Uncertainty principles compared for a linear-plus-quadratic potential on the half-line

A particle on the half-line x > 0, with ψ(0) = 0, has H = −d²/dx² + V with V = x²/4 + x/4 (ħ²/2m = 1). E₀ is its lowest energy. Find which inequalities for the kinetic energy T bound E₀, and how well.

Bounds are rounded outwards (lower ones down, upper ones up). Gaps and percentages come from the rounded numbers as printed.

Writing ψ = xf(x) makes f a radial function in 3 dimensions, with ∇²f = f″ + 2f′/x and weight x².

The radial field x^q has divergence (q + 2)x^(q − 1), so Cauchy–Schwarz gives 4T⟨x^(2q)⟩ ≥ (q + 2)²⟨x^(q − 1)⟩². The power means ⟨x^k⟩^(1/k) grow with k.

Hardy, q = −1. T ≥ (1/4)⟨1/x²⟩, so H ≥ U = x²/4 + x/4 + 1/(4x²), and
  x²(U − 91/128) = x⁴/4 + x³/4 − 91x²/128 + 1/4 = (x − 7/8)²(x²/4 + 11x/16 + 77/256) + 323/16384 ≥ 0
gives E₀ ≥ 91/128 > 0.71093.

Coulomb, q = 0. With s = 1/⟨1/x⟩, T ≥ 1/s², while ⟨x²⟩ ≥ s² and ⟨x⟩ ≥ s. So ⟨H⟩ ≥ F = s²/4 + s/4 + 1/s², and
  s²(F − 4/3) = s⁴/4 + s³/4 − 4s²/3 + 1 = (s − 4/3)²(s²/4 + 11s/12 + 2/9) + (4/9)(s − 7/6)² ≥ 0
gives E₀ ≥ 4/3 > 1.33333.

Intermediate, q = 1/2. With s = ⟨x⟩, ⟨1/√x⟩² ≥ 1/s and T ≥ 25/(16s²), while ⟨x²⟩ ≥ s² and ⟨x⟩ = s. So ⟨H⟩ ≥ F = s²/4 + s/4 + 25/(16s²), and
  s²(F − 13/8) = s⁴/4 + s³/4 − 13s²/8 + 25/16 = (s − 3/2)²(s²/4 + s + 1/4) + (9/16)(s − 4/3)² ≥ 0
gives E₀ ≥ 13/8 = 1.625.

Heisenberg, q = 1. With s = √⟨x²⟩, T ≥ 9/(4s²). But ⟨x⟩ ≤ s points the wrong way for x/4, so the minimum of s²/4 + s/4 + 9/(4s²), about 1.918, is not shown to be a bound. Numerically it lies above E₀.

Upper bound. The mean energy of any trial state is at least E₀. The state f = e^(−a²x²/2) has ⟨xⁿ⁺²⟩/⟨xⁿ⟩ = (n + 3)/(2a²) and ⟨x⟩ = 2/(√π·a), and kinetic energy 3a²/2. So ⟨H⟩ = 3a²/2 + 3/(8a²) + 1/(2√π·a), which has a minimum near a = 0.753, and a = 3/4 gives E₀ ≤ 27/32 + 2/3 + 2/(3√π) = 145/96 + 2/(3√π) < 1.88655.

So 1.62500 ≤ E₀ ≤ 1.88655, a gap of 14% of the zero-point energy. Numerically (uncertified) E₀ ≈ 1.886187. On the same scale the lower bounds 0.71093, 1.33333 and 1.62500 miss it by 62%, 29% and 14%, and the upper by 0.019%.